Handy–Bessis bounds for the double well x¹⁰ − 0.5x⁸ − 0.5x⁴

A particle on the whole line has H = ½p² + V, with V = x¹⁰ − 0.5x⁸ − 0.5x⁴ and ħ = m = 1. V has local minima of −0.202 at x ≈ ±0.868; a local maximum of 0 at x = 0. Bound the lowest level, E₀.

Bounds, including derived ones, are rounded outwards (lower ones down, upper ones up). Widths come from the printed numbers.

The lowest state has no node, so μₜ = ∫xᵗψ dx are the moments of a positive measure. For a test function h, (H − E)h = R with
  R = −0.5h″ + (x¹⁰ − 0.5x⁸ − 0.5x⁴ − E)h.
At E = E₀, ∫Rψ dx = 0. Taking h = xᵗ for even t gives
  μₜ₊₁₀ − 0.5μₜ₊₈ − 0.5μₜ₊₄ − Eμₜ − 0.5t(t − 1)μₜ₋₂ = 0
With μ₀ = 1, in terms of E, μ₂, μ₄, μ₆ and μ₈,
  μ₁₀ = E + 0.5μ₄ + 0.5μ₈
  μ₁₂ = 1 + 0.5E + Eμ₂ + 0.25μ₄ + 0.5μ₆ + 0.25μ₈
  μ₁₄ = 0.5 + 0.25E + 6μ₂ + 0.5Eμ₂ + 0.125μ₄ + Eμ₄ + 0.25μ₆ + 0.625μ₈
  μ₁₆ = (4 + 10E + 48μ₂ + 4Eμ₂ + 245μ₄ + 8Eμ₄ + 2μ₆ + 16Eμ₆ + 9μ₈)/16
  μ₁₈ = (20 + 18E + 48μ₂ + 20Eμ₂ + 249μ₄ + 8Eμ₄ + 906μ₆ + 16Eμ₆ + 13μ₈ + 32Eμ₈)/32

Their Hankel matrix must be positive. For instance,
  μ₆μ₁₀ − μ₈² = Eμ₆ + 0.5μ₄μ₆ + 0.5μ₆μ₈ − μ₈² ≥ 0
  μ₈μ₁₂ − μ₁₀² = −E² − Eμ₄ + μ₈ − 0.5Eμ₈ + Eμ₂μ₈ − 0.25μ₄² − 0.25μ₄μ₈ + 0.5μ₆μ₈ ≥ 0
Where that fails, some h has R > 0, which the integral above forbids at E₀. At E = 0.07,
  h = x⁴ − 10x² + 26
  h″ = 12x² − 20
  R = x¹⁴ − 10.5x¹² + 31x¹⁰ − 13.5x⁸ + 5x⁶ − 13.07x⁴ − 5.3x² + 8.18
R is positive, with minimum 0.22 at x ≈ ±0.892. As h > 0 too, the local energy E + R/h exceeds E, and E₀ > 0.07 (Barta).
At E = 0.9,
  h = x⁶ − 20x⁴ + 120x² − 140
  h″ = 30x⁴ − 240x² + 240
  R = x¹⁶ − 20.5x¹⁴ + 130x¹² − 200.5x¹⁰ + 80x⁸ − 60.9x⁶ + 73x⁴ + 12x² + 6
R is positive, with minimum 2.1 at x ≈ ±1.15. Here h changes sign at x ≈ ±1.23. Kept only where h < 0, so that hR < 0, the test function is a trial state of energy below E, so E₀ < 0.9.
The table has the best bounds found as more moments are used, each with an exactly checked h. Diagonalization guides the search for E. The interval's width is relative to the first excitation energy, E₁ − E₀ ≈ 1.83.

moments up to | largest parity block | E₀ | width | seconds
x¹⁰ | 3 | ≥ −0.21 | — | 0.02
x¹² | 4 | ≥ −0.21 | — | 0.03
x¹⁴ | 4 | ≥ 0.11 | — | 0.03
x¹⁶ | 5 | [0.48, 0.83] | 0.19 | 0.04
x²⁰ | 6 | [0.52, 0.615] | 0.052 | 0.05
x²⁴ | 7 | [0.583, 0.607] | 0.013 | 0.06
x²⁸ | 8 | [0.5851, 0.5901] | 0.0027 | 0.07
x³² | 9 | [0.58892, 0.5899] | 5.4×10⁻⁴ | 0.1
x⁴⁰ | 11 | [0.589102, 0.589139] | 2.0×10⁻⁵ | 0.1

Any positive factor may multiply both the measure and the test function, which changes the recursion. With moments up to x²⁰, and factors scaled to the diagonalized state's size:

factor | E₀ | width
exp(−0.4x²) | [0.548, 0.639] | 0.050
exp(−x²) | [0.569, 0.68] | 0.061
exp(−2x²) | [0.50, 0.634] | 0.073
exp(−0.3x⁴) | [0.582, 0.615] | 0.018
exp(−0.8x⁴) | [0.553, 0.5913] | 0.021
exp(−2x⁴) | ≤ 0.80 | —

With the factor exp(−0.3x⁴),
  R = −0.5h″ + 1.2x³h′ + (x¹⁰ − 0.5x⁸ − 0.72x⁶ − 0.5x⁴ + 1.8x² − E)h
  μₜ₊₁₀ − 0.5μₜ₊₈ − 0.72μₜ₊₆ − 0.5μₜ₊₄ + 0.6(2t + 3)μₜ₊₂ − Eμₜ − 0.5t(t − 1)μₜ₋₂ = 0
At E = 0.56,
  h = x⁸ − 5x⁶ + 8.1x⁴ − 12.3x² + 21.4
  h′ = 8x⁷ − 30x⁵ + 32.4x³ − 24.6x
  h″ = 56x⁶ − 150x⁴ + 97.2x² − 24.6
  R = x¹⁸ − 5.5x¹⁶ + 9.88x¹⁴ − 13.25x¹² + 35.618x¹⁰ − 51.454x⁸ + 19.002x⁶ + 8.104x⁴ − 3.192x² + 0.316
R is positive, with minimum 0.060 at x ≈ ±0.393. Also h > 0, so E₀ > 0.56.
At E = 0.62,
  h = x¹⁰ − 14x⁸ + 70x⁶ − 120x⁴ + 204x² − 329.5
  h′ = 10x⁹ − 112x⁷ + 420x⁵ − 480x³ + 408x
  h″ = 90x⁸ − 784x⁶ + 2100x⁴ − 1440x² + 408
  R = x²⁰ − 14.5x¹⁸ + 76.28x¹⁶ − 145.42x¹⁴ + 234.4x¹² − 540.32x¹⁰ + 671.55x⁸ − 308.16x⁶ + 45.95x⁴ + 0.42x² + 0.29
R is positive, with minimum 0.29 at x = 0. Here h changes sign at x ≈ ±1.47, so E₀ < 0.62.

moments up to | E₀ with this factor | width | seconds
x¹⁰ | ≥ −0.01 | — | 0.02
x¹² | [−0.01, 0.90] | 0.50 | 0.03
x¹⁴ | [0.33, 0.90] | 0.31 | 0.05
x¹⁶ | [0.33, 0.70] | 0.20 | 0.04
x²⁰ | [0.582, 0.615] | 0.018 | 0.05
x²⁴ | [0.582, 0.5900] | 0.0044 | 0.07
x²⁸ | [0.58888, 0.5900] | 6.1×10⁻⁴ | 0.07
x³² | [0.58895, 0.589148] | 1.1×10⁻⁴ | 0.1
x⁴⁰ | [0.5891061, 0.5891104] | 2.3×10⁻⁶ | 0.2

E₀ is concave in the coefficient of x⁴ in V, with slope ⟨x⁴⟩. The same method gives E₀ ≥ 0.5542472 at −0.7 and E₀ ≥ 0.6222037 at −0.3. The chords to E₀ ≤ 0.5891104 at −0.5 put ⟨x⁴⟩ in [0.1654, 0.1744], and diagonalization gives 0.1698.

Perturbation theory about the oscillator 8x², whose lowest state is exp(−2x²), multiplies that state by 1 + h₁ + h₂ + …, with
  h₁ = (495165x² + 4860x⁴ − 11200x⁶ − 9600x⁸ − 12288x¹⁰)/491520
Its partial sums, of the terms as rounded, compare with the best bounds on E₀ as follows.

order | energy term | sum | (sum − nearer bound)/(E₁ − E₀)
0 and 1 | 32525/32768 ≈ 0.993 | 0.993 | 0.22
2 | ≈ −0.243 | 0.750 | 0.088
3 | ≈ −0.006 | 0.744 | 0.085
4 | ≈ −4.056 | −3.312 | −2.1
5 | ≈ 403.431 | 400.119 | 220

Let E* be the lowest level for odd states. With test functions x exp(−0.3x⁴) h,
  R = −0.5h″ + (1.2x³ − x⁻¹)h′ + (x¹⁰ − 0.5x⁸ − 0.72x⁶ − 0.5x⁴ + 3x² − E)h
  μₜ₊₁₀ − 0.5μₜ₊₈ − 0.72μₜ₊₆ − 0.5μₜ₊₄ + 0.6(2t + 5)μₜ₊₂ − Eμₜ − 0.5t(t + 1)μₜ₋₂ = 0
  μ₁₀ = E − 3μ₂ + 0.5μ₄ + 0.72μ₆ + 0.5μ₈
  μ₁₂ = 3 + 0.5E − 1.5μ₂ + Eμ₂ − 5.15μ₄ + 0.86μ₆ + 0.97μ₈
  μ₁₄ = (7500 + 4850E + 35450μ₂ + 2500Eμ₂ − 11075μ₄ + 5000Eμ₄ − 34258μ₆ + 6725μ₈)/5000
At E = 2.38,
  h = x⁸ − 5x⁶ + 9.86x⁴ − 16.3x² + 20.4
  h′ = 8x⁷ − 30x⁵ + 39.44x³ − 32.6x
  h″ = 56x⁶ − 150x⁴ + 118.32x² − 32.6
  R = x¹⁸ − 5.5x¹⁶ + 11.64x¹⁴ − 18.13x¹² + 36.5508x¹⁰ − 56.774x⁸ + 46.27x⁶ − 16.6868x⁴ + 1.394x² + 0.348
R is positive, with minimum 0.039 at x ≈ ±0.705. Also h > 0, so E* > 2.38.
At E = 2.48,
  h = x¹⁰ − 10x⁸ + 36x⁶ − 64x⁴ + 105x² − 128
  h′ = 10x⁹ − 80x⁷ + 216x⁵ − 256x³ + 210x
  h″ = 90x⁸ − 560x⁶ + 1080x⁴ − 768x² + 210
  R = x²⁰ − 10.5x¹⁸ + 40.28x¹⁶ − 75.3x¹⁴ + 131.08x¹² − 280.9x¹⁰ + 357.4x⁸ − 188.82x⁶ + 33.72x⁴ − 4.4x² + 2.44
R is positive, with minimum 0.15 at x ≈ ±0.744. Here h changes sign at x ≈ ±1.54, so E* < 2.48.
Moments up to x⁴⁰ put E* in [2.414415, 2.4144274], and E* − E₀ in [1.8253046, 1.8253213].